An electron and a repulsive charge in a disc with a harmonic potential: hypervirial bounds

In effective atomic units, H = −½∇² + 1/r + 0.125r² acts in the 2D continuum region r < 1.5, with ψ = 0 at r = 1.5. States go as e^(imφ). Use moments of the density to locate E, the second level with m = 0, and its force on the wall at r = R = 1.5, meaning −∂E/∂R at fixed potential. Levels are counted within that sector.

Bounds, including intermediate ones, are rounded outwards (lower ones down, upper ones up). Gaps come from the printed numbers.

With r = 1.5x and e = 4.5E, u = √r × (radial function) obeys −u″ + Qu = eu, where Q = −(1/4)/x² + 3/x + (81/64)x². Let ∫u² dx = 1 and w = u′(1)². For g(0) = 0, the commutator with g∂ + ∂g gives ⟨Dg⟩ = g(1)w, where Dg = ½g‴ + 2(e − Q)g′ − Q′g. So
  g = x: w = 2e − 3⟨1/x⟩ − (81/16)⟨x²⟩
  g = x²: w = 4e⟨x⟩ + ½⟨1/x⟩ − 9 − (243/32)⟨x³⟩
  g = x³: w = 6e⟨x²⟩ + 4 − 15⟨x⟩ − (81/8)⟨x⁴⟩
  g = x⁴: w = 8e⟨x³⟩ + (27/2)⟨x⟩ − 21⟨x²⟩ − (405/32)⟨x⁵⟩
  g = x⁵: w = 10e⟨x⁴⟩ + 32⟨x²⟩ − 27⟨x³⟩ − (243/16)⟨x⁶⟩
  g = x⁶: w = 12e⟨x⁵⟩ + (125/2)⟨x³⟩ − 33⟨x⁴⟩ − (567/32)⟨x⁷⟩
  g = x⁷: w = 14e⟨x⁶⟩ + 108⟨x⁴⟩ − 39⟨x⁵⟩ − (81/4)⟨x⁸⟩
  g = x⁸: w = 16e⟨x⁷⟩ + (343/2)⟨x⁵⟩ − 45⟨x⁶⟩ − (729/32)⟨x⁹⟩
If Dg > 0 inside and g(1) ≤ 0, the two sides have opposite signs, so no level has that e. Dg is linear in e, so checking two energies excludes all between. The windows below are placed knowing the levels, from local-energy bounds.

g = −x − 2x² − 3x³ + 88x⁴ − 207x⁵ + 177x⁶ − 52x⁷ has g(1) = 0 and
  x·Dg = e(−2x − 8x² − 18x³ + 704x⁴ − 2070x⁵ + 2124x⁶ − 728x⁷) + 2 + 6x + 1233x² − (135471/16)x³ + (266667/16)x⁴ − (91413/8)x⁵ + (3657/4)x⁶ + (50301/16)x⁷ − (100359/32)x⁸ + 1053x⁹.
At e = 22 that is 2 − 38x + 1057x² − (141807/16)x³ + (514475/16)x⁴ − (455733/8)x⁵ + (190569/4)x⁶ − (205955/16)x⁷ − (100359/32)x⁸ + 1053x⁹, which stays above 0.094 on 0 < x < 1, coming closest near x = 0.33.
At e = 28 that is 2 − 50x + 1009x² − (143535/16)x³ + (582059/16)x⁴ − (555093/8)x⁵ + (241545/4)x⁶ − (275843/16)x⁷ − (100359/32)x⁸ + 1053x⁹, which stays above 0.17 on 0 < x < 1, coming closest near x = 0.22.
This excludes 22 ≤ e ≤ 28.

g = −6x + 4x² − 128x³ + 1082x⁴ − 2844x⁵ + 3369x⁶ − 1881x⁷ + 404x⁸ has g(1) = 0 and
  x·Dg = e(−12x + 16x² − 768x³ + 8656x⁴ − 28440x⁵ + 40428x⁶ − 26334x⁷ + 6464x⁸) + 20 − 548x + 16527x² − (909597/8)x³ + (2298561/8)x⁴ − 313029x⁵ + (2063215/16)x⁶ + (100053/4)x⁷ − (1910223/32)x⁸ + (152361/4)x⁹ − (73629/8)x¹⁰.
At e = 30 that is 20 − 908x + 17007x² − (1093917/8)x³ + (4376001/8)x⁴ − 1166229x⁵ + (21468655/16)x⁶ − (3060027/4)x⁷ + (4295217/32)x⁸ + (152361/4)x⁹ − (73629/8)x¹⁰, which stays above 0.26 on 0 < x < 1, coming closest near x = 0.25.
At e = 32 that is 20 − 932x + 17039x² − (1106205/8)x³ + (4514497/8)x⁴ − 1223109x⁵ + (22762351/16)x⁶ − (3270699/4)x⁷ + (4708913/32)x⁸ + (152361/4)x⁹ − (73629/8)x¹⁰, which stays above 0.52 on 0 < x < 1, coming closest near x = 0.23.
This excludes 30 ≤ e ≤ 32.

Local-energy bounds show that the second level is the only one between e = 32 and 66, with the next Δ ≈ 46.2 higher. For each degree of g, linear programs extend chains of excluded windows inwards from those two values until the steps become small, each aimed part of the way to the known level and checked exactly. On what is left, any g with g(1) = 1 puts w between the extremes of Dg.
degree | new windows | e ≥ | e ≤ | gap/Δ | w ≥ | w ≤ | seconds
4 | 0 | 32 | 66 | 0.74 | – | – | 0.04
6 | 0 | 32 | 66 | 0.74 | – | – | 0.06
8 | 1 | 33 | 66 | 0.71 | – | – | 0.09
10 | 6 | 38 | 66 | 0.61 | – | – | 0.2
12 | 22 | 41.2 | 44.4 | 0.069 | 67.9 | 77.4 | 0.7
14 | 18 | 42.1 | 43.9 | 0.039 | 70.8 | 75.8 | 0.7
16 | 16 | 42.4 | 43.6 | 0.026 | 71.6 | 75.0 | 0.8
The best of these give 9.42 ≤ E ≤ 9.69, and the force w/(2R³) = w/6.75 lies between 10.60 and 11.12.

The eigenfunction has e ≈ 42.97, ⟨1/x⟩ ≈ 3.714, ⟨x⟩ ≈ 0.4774 and ⟨x²⟩ ≈ 0.3029 (uncertified), so the first relation reads w ≈ 85.94 − 11.14 − 1.53 ≈ 73.3.